Density-matrix bounds for HSeCl as the Se–Cl bond stretches, (10e, 7o)

The model geometry is Cs, with these bond lengths in Å: Se–Cl 2.18; Se–H 1.47. Angle: H–Se–Cl 95°. From there Se–Cl is set to r = 1.9, 2.18, 2.6, 3.2, 3.7 and 4.4 Å, the pieces moving rigidly. At each point H is the Coulomb Hamiltonian of 10 electrons in the 7 natural orbitals of a ¹A′ CASSCF/cc-pVDZ solution, with 21 inner orbitals (16 a′, 5 a″) kept full. This finite model is defined by its integrals in double precision, and its lower bounds say nothing about the continuum.

Orbitals at 2.18 Å (Cs labels; main atomic weights):
1 (a″): π(Se–Cl); Cl 3p 84%, Se 4p 15%
2 (a″): π*(Se–Cl); Se 4p 85%, Cl 3p 15%
3 (a′): on Se; Se 4s 84%
4 (a′): σ(Se–H); Se 4p 56%, H 1s 41%
5 (a′): σ(Se–Cl); Cl 3p 58%, Se 4p 39%
6 (a′): σ*(Se–Cl); Se 4p 57%, Cl 3p 33%
7 (a′): σ*(Se–H); H 1s 49%, Se 4p 39%

E(r) is H's lowest singlet eigenvalue, in millihartree (mEh) from −2859.888 hartree. The correlation energy will mean its depth below the restricted Hartree–Fock solution of H that is reached from Φ, the closed-shell determinant of these orbitals with most weight in that state. How do the lower bounds hold up along this path, and do MP2 or coupled cluster fall below them?

Energy bounds are rounded outwards (lower ones down, upper ones up), and MP2, CCSD and CCSD(T) energies towards E. The bounds' gaps, and the percentages that follow, come from the printed numbers.

⟨H⟩ is linear in the one- and two-electron density matrices (the moments), so its minimum under conditions that every state obeys is a lower bound, here certified in interval arithmetic. The minimizing moments are called the optimum. With annihilators a, occupations n = a†a and their total N, ⟨B†B⟩ ≥ 0 for any linear combination B of monomials aa (D), a†a† (Q) or a†a (G). For aaa (T1) or a†aa (T2), the three-electron terms cancel in ⟨B†B + BB†⟩ ≥ 0. The moments are spin-invariant, and obey the sum rules ⟨X(N − 10)⟩ = ⟨XS_z⟩ = 0 for X = 1 or a†a.

Full CI gives the trial state Ψ (¹A′), which is numerically exact, so the gaps below are the lower bounds' own slack.
r | natural occupations | weight of Φ | correlation energy | E ≤
1.9 Å | 2.00 2.00 2.00 1.98 1.97 0.03 0.02 | 0.97 | 30.7 | 7.934
2.18 Å | 2.00 2.00 2.00 1.97 1.96 0.04 0.03 | 0.96 | 37.9 | −38.170
2.6 Å | 2.00 2.00 2.00 1.97 1.87 0.14 0.03 | 0.92 | 55.1 | −21.089
3.2 Å | 2.00 2.00 2.00 1.97 1.57 0.44 0.03 | 0.77 | 95.9 | 13.363
3.7 Å | 2.00 2.00 1.99 1.97 1.30 0.71 0.03 | 0.63 | 134 | 23.930
4.4 Å | 2.00 2.00 1.99 1.97 1.10 0.91 0.03 | 0.54 | 173 | 26.912

Lower bounds, with each gap as a share of the correlation energy:
r | DQ | DQG | DQG+T1 | DQG+T1+T2
1.9 Å | −6.98 (49%) | 6.837 (3.6%) | 7.261 (2.2%) | 7.929 (0.016%)
2.18 Å | −59.6 (57%) | −39.725 (4.1%) | −39.037 (2.3%) | −38.179 (0.024%)
2.6 Å | −43.9 (41%) | −23.16 (3.8%) | −22.229 (2.1%) | −21.103 (0.025%)
3.2 Å | −13.6 (28%) | 11.23 (2.2%) | 12.162 (1.3%) | 13.349 (0.015%)
3.7 Å | −11.5 (26%) | 22.116 (1.4%) | 22.953 (0.73%) | 23.917 (0.0097%)
4.4 Å | −15.0 (24%) | 25.393 (0.88%) | 26.141 (0.45%) | 26.904 (0.0046%)
mean seconds | 0.1 | 0.2 | 0.4 | 2.9

Next is the DQG optimum, uncertified. An eigenvalue is the least value of a condition's mean square over B with coefficients of norm 1 (– if above −10⁻⁵). At 4.4 Å another singlet is so close that the optimum may resemble a mixture of states.
r | DQG gap | largest difference from Ψ's occupations | T1 eigenvalue | T2 eigenvalue | gap closed by T1
1.9 Å | 1.097 | 0.0015 | −0.00090 | −0.0023 | 39%
2.18 Å | 1.555 | 0.0031 | −0.0017 | −0.0037 | 44%
2.6 Å | 2.071 | 0.0038 | −0.0031 | −0.0062 | 45%
3.2 Å | 2.133 | 0.0065 | −0.0049 | −0.0090 | 44%
3.7 Å | 1.814 | 0.012 | −0.0047 | −0.0087 | 46%
4.4 Å | 1.519 | 0.012 | −0.0053 | −0.0094 | 49%

At 2.18 Å, Ψ has the leading weights |2222200⟩ 0.963, |2222020⟩ 0.019, |2220202⟩ 0.013 (digits are occupations of that point's natural orbitals, in order). The DQG optimum violates T2, for example on orbitals 4 [σ(Se–H)], 5 [σ(Se–Cl)], 6 [σ*(Se–Cl)] and 7 [σ*(Se–H)]. Take B₁ = a†₄↓a₇↑a₅↑ and B₂ = a†₄↓a₆↑a₄↑ (braces are anticommutators).
rounded mean of | Ψ | DQG
{B₁†, B₁} = (1−n₄↓)n₅↑n₇↑ + n₄↓(1−n₅↑)(1−n₇↑) = n₄↓ − n₄↓n₅↑ − n₄↓n₇↑ + n₅↑n₇↑ | 0.0325 | 0.0306
{B₂†, B₂} = n₄↑(1−n₄↓)n₆↑ + (1−n₄↑)n₄↓(1−n₆↑) | 0.0004 | 0.0002
{B₁†, B₂} = [(1−n₄↓) + n₄↓]a†₅↑a†₇↑a₆↑a₄↑ = a†₅↑a†₇↑a₆↑a₄↑ | −0.0024 | −0.0049
In the last column the cross term's size exceeds the Cauchy–Schwarz limit √(0.0306×0.0002) = 0.0025. For B = B₁ + 5B₂, ⟨B†B + BB†⟩ = 0.0306 + 25×0.0002 − 10×0.0049 = −0.0134, against 0.0185 in Ψ. Alone, this 2×2 block gives E ≥ −39.642, closing 5.3% of the gap.

That optimum also violates T1, for example on orbitals 4 [σ(Se–H)], 5 [σ(Se–Cl)], 6 [σ*(Se–Cl)] and 7 [σ*(Se–H)]. Take B₁ = a₆↑a₄↓a₄↑, B₂ = a₇↑a₅↓a₄↑ and B₃ = a₇↑a₅↑a₄↓.
rounded mean of | Ψ | DQG
{B₁†, B₁} = n₄↑n₄↓n₆↑ + (1−n₄↑)(1−n₄↓)(1−n₆↑) = 1 − n₄↑ − n₄↓ − n₆↑ + n₄↑n₄↓ + n₄↑n₆↑ + n₄↓n₆↑ | 0.0347 | 0.0321
{B₂†, B₂} = n₄↑n₅↓n₇↑ + (1−n₄↑)(1−n₅↓)(1−n₇↑) | 0.0009 | 0.0007
{B₃†, B₃} = n₄↓n₅↑n₇↑ + (1−n₄↓)(1−n₅↑)(1−n₇↑) | 0.0010 | 0.0006
{B₁†, B₂} = [n₄↑ + (1−n₄↑)]a†₄↓a†₆↑a₇↑a₅↓ = a†₄↓a†₆↑a₇↑a₅↓ | −0.0015 | −0.0047
{B₁†, B₃} = −[n₄↓ + (1−n₄↓)]a†₄↑a†₆↑a₇↑a₅↑ = −a†₄↑a†₆↑a₇↑a₅↑ | 0.0024 | 0.0049
{B₂†, B₃} = [n₇↑ + (1−n₇↑)]a†₄↑a†₅↓a₅↑a₄↓ = a†₄↑a†₅↓a₅↑a₄↓ | −0.0001 | 0.0000
For B = B₁ + 3B₂ − 3B₃, the last column gives ⟨B†B + BB†⟩ = 0.0321 + 9×0.0007 + 9×0.0006 − 6×0.0047 − 6×0.0049 − 18×0.0000 = −0.0138, against 0.0302 in Ψ. Alone, this 3×3 block gives E ≥ −39.676, closing 3.2% of the gap.

At 3.2 Å, where the DQG gap is largest in mEh, Ψ has the leading weights |2222200⟩ 0.768, |2222020⟩ 0.212, |2220202⟩ 0.011. The DQG optimum violates T1, for example on orbitals 4 [σ(Se–H)], 5 [σ(Se–Cl)], 6 [σ*(Se–Cl)] and 7 [σ*(Se–H)]. Take B₁ = a₇↓a₇↑a₅↑ and B₂ = a₇↓a₆↑a₄↑.
rounded mean of | Ψ | DQG
{B₁†, B₁} = n₅↑n₇↑n₇↓ + (1−n₅↑)(1−n₇↑)(1−n₇↓) = 1 − n₅↑ − n₇↑ − n₇↓ + n₅↑n₇↑ + n₅↑n₇↓ + n₇↑n₇↓ | 0.2242 | 0.2221
{B₂†, B₂} = n₄↑n₆↑n₇↓ + (1−n₄↑)(1−n₆↑)(1−n₇↓) | 0.0010 | 0.0004
{B₁†, B₂} = [n₇↓ + (1−n₇↓)]a†₅↑a†₇↑a₆↑a₄↑ = a†₅↑a†₇↑a₆↑a₄↑ | −0.0072 | −0.0155
In the last column the cross term's size exceeds the Cauchy–Schwarz limit √(0.2221×0.0004) = 0.0094. For B = B₁ + 10B₂, ⟨B†B + BB†⟩ = 0.2221 + 100×0.0004 − 20×0.0155 = −0.0479, against 0.1802 in Ψ. Alone, this 2×2 block gives E ≥ 11.25, closing 0.9% of the gap.

That optimum also violates T2, for example on orbitals 4 [σ(Se–H)], 6 [σ*(Se–Cl)] and 7 [σ*(Se–H)]. Take B₁ = a†₆↓a₇↑a₄↑ and B₂ = a†₄↓a₆↑a₄↑.
rounded mean of | Ψ | DQG
{B₁†, B₁} = n₄↑(1−n₆↓)n₇↑ + (1−n₄↑)n₆↓(1−n₇↑) = n₆↓ − n₄↑n₆↓ + n₄↑n₇↑ − n₆↓n₇↑ | 0.0006 | 0.0002
{B₂†, B₂} = n₄↑(1−n₄↓)n₆↑ + (1−n₄↑)n₄↓(1−n₆↑) | 0.0004 | 0.0000
{B₁†, B₂} = [n₄↑ + (1−n₄↑)]a†₄↓a†₇↑a₆↓a₆↑ = a†₄↓a†₇↑a₆↓a₆↑ | 0.0000 | −0.0015
In the last column B₂ has a mean square of about zero, which by Cauchy–Schwarz leaves no room for such a cross term. For B = B₁ + B₂, ⟨B†B + BB†⟩ = 0.0002 + 0.0000 − 2×0.0015 = −0.0028, against 0.0010 in Ψ. Alone, this 2×2 block gains next to nothing.

At 4.4 Å, Ψ has the leading weights |2222200⟩ 0.535, |2222020⟩ 0.443, |2220202⟩ 0.0078. The DQG optimum violates T2, for example on orbitals 5 [σ(Se–Cl)], 6 [σ*(Se–Cl)] and 7 [σ*(Se–H)]. Take B₁ = a†₇↓a₇↑a₅↑ and B₂ = a†₇↓a₇↑a₆↑.
rounded mean of | Ψ | DQG
{B₁†, B₁} = n₅↑n₇↑(1−n₇↓) + (1−n₅↑)(1−n₇↑)n₇↓ = n₇↓ + n₅↑n₇↑ − n₅↑n₇↓ − n₇↑n₇↓ | 0.0004 | −0.0001
{B₂†, B₂} = n₆↑n₇↑(1−n₇↓) + (1−n₆↑)(1−n₇↑)n₇↓ | 0.0003 | −0.0001
{B₁†, B₂} = [n₇↑(1−n₇↓) − (1−n₇↑)n₇↓]a†₅↑a₆↑ = (n₇↑ − n₇↓)a†₅↑a₆↑ | 0.0000 | −0.0014
The last column's −0.0001 for B₁ is already impossible, and the cross term makes it worse. For B = B₁ + B₂, ⟨B†B + BB†⟩ = −0.0001 − 0.0001 − 2×0.0014 = −0.0030, against 0.0007 in Ψ. Alone, this 2×2 block, the better of two tried, gives E ≥ 25.411, closing 1.2% of the gap.

MP2, CCSD (iterated from the CISD amplitudes) and CCSD(T) are floating-point values for the same H, on the restricted Hartree–Fock solution that Φ relaxes to. A value below a lower bound is marked with the first rung that shows it. Unmarked values lie above E.
r | HOMO–LUMO gap (hartree) | MP2 | CCSD | CCSD(T)
1.9 Å | 0.59 | 17.8 | 7.980 | 7.947
2.18 Å | 0.49 | −25.1 | −38.105 | −38.153
2.6 Å | 0.38 | 0.8 | −20.982 | −21.069
3.2 Å | 0.28 | 57.0 | 13.476 | 13.293 < DQG+T1+T2
3.7 Å | 0.20 | 82.8 | 23.975 | 23.69 < DQG+T1+T2
4.4 Å | 0.14 | 84.3 | 26.860 < DQG+T1+T2 | 26.46 < DQG+T1+T2
CCSD(T) is below this H's exact energy at 3.2 Å, 3.7 Å and 4.4 Å, at 4.4 Å by at least 26.904 − 26.46 = 0.444 mEh (0.26% of the correlation energy). CCSD is below this H's exact energy at 4.4 Å, by at least 26.904 − 26.860 = 0.044 mEh (0.025% of the correlation energy).

One point's lower bound and another's upper bound enclose E(4.4 Å) − E(2.18 Å), which the trial energies put at 65.082.
conditions | at least | at most | width over that
DQG | 25.393 − (−38.170) = 63.563 | 26.912 − (−39.725) = 66.637 | 4.7%
DQG+T1 | 26.141 − (−38.170) = 64.311 | 26.912 − (−39.037) = 65.949 | 2.5%
DQG+T1+T2 | 26.904 − (−38.170) = 65.074 | 26.912 − (−38.179) = 65.091 | 0.026%
DQG proves that 2.18 Å is the lowest of these points in this orbital space, whereas DQ cannot rule out 2.6 Å.